Ising triangular tube, with J₁, J₂, J₃, J₄, J₅ and h

Each cell of an infinite triangular tube has spins a, b and c, each ±1. A prime marks a spin of the previous cell. The energy is the sum over cells of w = J₁(ab + bc + ac) + J₂(aa′ + bb′ + cc′) + J₃(ba′ + cb′ + ac′) + J₄abc + J₅(aba′b′ + bcb′c′ + aca′c′) − h(a + b + c). Bound the least energy per cell, E₀, over all sequences, for (J₁, J₂, J₃, J₄, J₅, h) = (−1, 2, −1, 1, 2, 3), (4, 1, 2, −2, 1, 4) and (2, 1, 1, −1, −1, 4).

A sequence is a walk v → v′ on 8 states, the last cell, and w(x) is the cost of appending x. For any function u, u(v′) − u(v) telescopes, so E₀ ≥ min [w + u(v′) − u(v)] over all steps. Any cycle's mean cost is an upper bound, and the best u reaches the minimum mean cycle.

For (−1, 2, −1, 1, 2, 3), no step is cheaper than appending +++ to +−−, so E₀ ≥ −3 − 2 + 1 + 1 − 2 − 9 = −14. Howard's policy iteration chooses one step p from each state, at first the cheapest. It keeps the best cycle, reroutes the states that miss it, and solves u(v) = w − (cycle mean) + u(v′) along p. The next round takes the steps of least w + u(v′). The table gives each round's p, after rerouting, and its u.

v | w(+++) | w(++−) | w(+−+) | w(+−−) | w(−++) | w(−+−) | w(−−+) | w(−−−) | p₁ | u₁ | p₂ | u₂
+++ | −2 | −4 | −4 | 2 | −4 | 2 | 2 | 8 | ++− | 0 | ++− | 6
++− | −12 | 10 | −6 | 8 | −10 | 4 | 4 | 2 | +++ | −4 | −++ | 0
+−+ | −12 | −10 | 10 | 4 | −6 | 4 | 8 | 2 | +++ | −4 | ++− | 0
+−− | −14 | −4 | 0 | 18 | −4 | −2 | 2 | 4 | +++ | −6 | +++ | 2
−++ | −12 | −6 | −10 | 4 | 10 | 8 | 4 | 2 | +++ | −4 | +−+ | 0
−+− | −14 | 0 | −4 | 2 | −4 | 18 | −2 | 4 | +++ | −6 | +++ | 2
−−+ | −14 | −4 | −4 | −2 | 0 | 2 | 18 | 4 | +++ | −6 | +++ | 2
−−− | −8 | −6 | −6 | 4 | −6 | 4 | 4 | 14 | +++ | 0 | ++− | 4

Gaps are relative to the full range of the energy per cell, from the minimum to the maximum mean cycle, 28.
Round 1: repeating (++− +++) gives E₀ ≤ −8. A worst step, ++− → −++, gives E₀ ≥ −10 − 4 + 4 = −10, a gap of 7.1%.
Round 2: repeating (−++ +−+ ++−) gives E₀ ≤ −10. Take u = u₂. Then no excess Δ = w + u(v′) − u(v) + 10 is negative:

v | u | Δ(+++) | Δ(++−) | Δ(+−+) | Δ(+−−) | Δ(−++) | Δ(−+−) | Δ(−−+) | Δ(−−−)
+++ | 6 | 8 | 0 | 0 | 8 | 0 | 8 | 8 | 16
++− | 0 | 4 | 20 | 4 | 20 | 0 | 16 | 16 | 16
+−+ | 0 | 4 | 0 | 20 | 16 | 4 | 16 | 20 | 16
+−− | 2 | 0 | 4 | 8 | 28 | 4 | 8 | 12 | 16
−++ | 0 | 4 | 4 | 0 | 16 | 20 | 20 | 16 | 16
−+− | 2 | 0 | 8 | 4 | 12 | 4 | 28 | 8 | 16
−−+ | 2 | 0 | 4 | 4 | 8 | 8 | 12 | 28 | 16
−−− | 4 | 4 | 0 | 0 | 12 | 0 | 12 | 12 | 24

Δ vanishes along +−+ → ++− → −++ → +−+, which repeats (++− −++ +−+), so E₀ = 3J₃ − J₁ − J₂ − J₄ − J₅ − h = −10. No other cycle ties. A cheapest fault, …(++− −++ +−+) +++ +−+ (++− −++ +−+)…, pays 4 on +−+ → +++. Now vary J₃ alone. As E₀ is concave, certificates at the crossings and limits (not shown) prove the whole table.

a ground state | E₀ | range
(++− −++ +−+) | 3J₃ − 7 | J₃ ≤ 0
(+++ +−−) | −7 − J₃ | 0 ≤ J₃ ≤ 2
(+++ −−−) | −3 − 3J₃ | J₃ ≥ 2

For (4, 1, 2, −2, 1, 4), no step is cheaper than appending +−+ to +−−, so E₀ ≥ −4 + 1 − 6 + 2 − 1 − 4 = −12.

v | w(+++) | w(++−) | w(+−+) | w(+−−) | w(−++) | w(−+−) | w(−−+) | w(−−−) | p₁ | u₁
+++ | 10 | −4 | −4 | −6 | −4 | −6 | −6 | 20 | +−− | 2
++− | 0 | −2 | −10 | −8 | −2 | 0 | 0 | 22 | +−+ | 0
+−+ | 0 | −2 | −2 | 0 | −10 | 0 | −8 | 22 | −++ | 0
+−− | −6 | −4 | −12 | 2 | −4 | 2 | −6 | 28 | +−+ | −2
−++ | 0 | −10 | −2 | 0 | −2 | −8 | 0 | 22 | ++− | 0
−+− | −6 | −12 | −4 | −6 | −4 | 2 | 2 | 28 | ++− | −2
−−+ | −6 | −4 | −4 | 2 | −12 | −6 | 2 | 28 | −++ | −2
−−− | −8 | −10 | −10 | 0 | −10 | 0 | 0 | 38 | ++− | 0

Round 1: repeating (+−+ −++ ++−) gives E₀ ≤ −10. Take u = u₁. Then no excess Δ = w + u(v′) − u(v) + 10 is negative:

v | u | Δ(+++) | Δ(++−) | Δ(+−+) | Δ(+−−) | Δ(−++) | Δ(−+−) | Δ(−−+) | Δ(−−−)
+++ | 2 | 20 | 4 | 4 | 0 | 4 | 0 | 0 | 28
++− | 0 | 12 | 8 | 0 | 0 | 8 | 8 | 8 | 32
+−+ | 0 | 12 | 8 | 8 | 8 | 0 | 8 | 0 | 32
+−− | −2 | 8 | 8 | 0 | 12 | 8 | 12 | 4 | 40
−++ | 0 | 12 | 0 | 8 | 8 | 8 | 0 | 8 | 32
−+− | −2 | 8 | 0 | 8 | 4 | 8 | 12 | 12 | 40
−−+ | −2 | 8 | 8 | 8 | 12 | 0 | 4 | 12 | 40
−−− | 0 | 4 | 0 | 0 | 8 | 0 | 8 | 8 | 48

Δ vanishes along −++ → ++− → +−+ → −++, which repeats (++− +−+ −++), so E₀ = −J₁ − J₂ − J₃ − J₄ − J₅ − h = −10. Other cycles, such as (++− +−+ −++ −+−), (++− +−+ −−+ −++) and (++− +−− +−+ −++), have no excess either. In all, 9 steps on 6 states lie on such cycles. The largest eigenvalue of their adjacency matrix is the root 1.6180 of x² − x − 1, whose logarithm, 0.481, is the residual entropy per cell. Now vary h ≥ 0 alone.

a ground state | E₀ | range
(++− +−− +−+ −−+ −++ −+−) | −10 | 0 ≤ h ≤ 4
(++− +−+ −++) | −6 − h | 4 ≤ h ≤ 12
(+++ ++−) | 6 − 2h | 12 ≤ h ≤ 16
(+++) | 22 − 3h | h ≥ 16

For (2, 1, 1, −1, −1, 4), no step is cheaper than appending +++ to −−−, so E₀ ≥ 6 − 3 − 3 − 1 − 3 − 12 = −16.

v | w(+++) | w(++−) | w(+−+) | w(+−−) | w(−++) | w(−+−) | w(−−+) | w(−−−) | p₁ | u₁ | p₂ | u₂ | p₃ | u₃ | p₄ | u₄
+++ | −4 | −2 | −2 | 0 | −2 | 0 | 0 | 10 | +−− | 2 | +−− | 5 | −−+ | 4 | −−+ | 4
++− | −4 | −6 | −6 | 0 | −2 | 4 | −4 | 18 | ++− | 0 | −−+ | 0 | −−+ | 0 | −−+ | 0
+−+ | −4 | −2 | −6 | 4 | −6 | −4 | 0 | 18 | −++ | 0 | −+− | 4 | −++ | 2 | −++ | 2
+−− | −8 | −2 | −6 | 0 | −10 | 4 | 0 | 22 | −++ | −4 | −++ | −2 | −++ | −2 | −++ | −2
−++ | −4 | −6 | −2 | −4 | −6 | 0 | 4 | 18 | ++− | 0 | ++− | 1 | ++− | 1 | ++− | 1
−+− | −8 | −6 | −10 | 0 | −2 | 0 | 4 | 22 | +−+ | −4 | ++− | 1 | ++− | 1 | +−+ | −1
−−+ | −8 | −10 | −2 | 4 | −6 | 0 | 0 | 22 | ++− | −4 | ++− | −3 | ++− | −3 | ++− | −3
−−− | −16 | −6 | −6 | 4 | −6 | 4 | 4 | 22 | ++− | 0 | +++ | −4 | +++ | −5 | +++ | −5

Gaps are relative to the full range, 29.
Round 1: repeating (++−) gives E₀ ≤ −6. The worst step, −−− → +++, gives E₀ ≥ −16 + 2 = −14, a gap of 28%.
Round 2: repeating (−−+ ++−) gives E₀ ≤ −7. The worst step, +−+ → −++, gives E₀ ≥ −6 + 1 − 4 = −9, a gap of 6.9%.
Round 3: repeating (−−+ ++−) gives E₀ ≤ −7. The worst step, −+− → +−+, gives E₀ ≥ −10 + 2 − 1 = −9, a gap of 6.9%.
Round 4: repeating (−−+ ++−) gives E₀ ≤ −7. Take u = u₄. Then no excess Δ = w + u(v′) − u(v) + 7 is negative:

v | u | Δ(+++) | Δ(++−) | Δ(+−+) | Δ(+−−) | Δ(−++) | Δ(−+−) | Δ(−−+) | Δ(−−−)
+++ | 4 | 3 | 1 | 3 | 1 | 2 | 2 | 0 | 8
++− | 0 | 7 | 1 | 3 | 5 | 6 | 10 | 0 | 20
+−+ | 2 | 5 | 3 | 1 | 7 | 0 | 0 | 2 | 18
+−− | −2 | 5 | 7 | 5 | 7 | 0 | 12 | 6 | 26
−++ | 1 | 6 | 0 | 6 | 0 | 1 | 5 | 7 | 19
−+− | −1 | 4 | 2 | 0 | 6 | 7 | 7 | 9 | 25
−−+ | −3 | 6 | 0 | 10 | 12 | 5 | 9 | 7 | 27
−−− | −5 | 0 | 6 | 8 | 14 | 7 | 15 | 13 | 29

Δ vanishes along −−+ → ++− → −−+, which repeats (++− −−+), so E₀ = J₃ + 3J₅ − J₁ − 3J₂ = −7. The only other such cycles, (+−+ −+−) and (+−− −++), share no state with it or each other, so there is no residual entropy. Now vary J₃ alone.

a ground state | E₀ | range
(+++) | 3J₃ − 7 | J₃ ≤ −1/2
(++− −−+) | J₃ − 8 | −1/2 ≤ J₃ ≤ 3/2
(++−) | −5 − J₃ | 3/2 ≤ J₃ ≤ 5/2
(+++ −−−) | −3J₃ | J₃ ≥ 5/2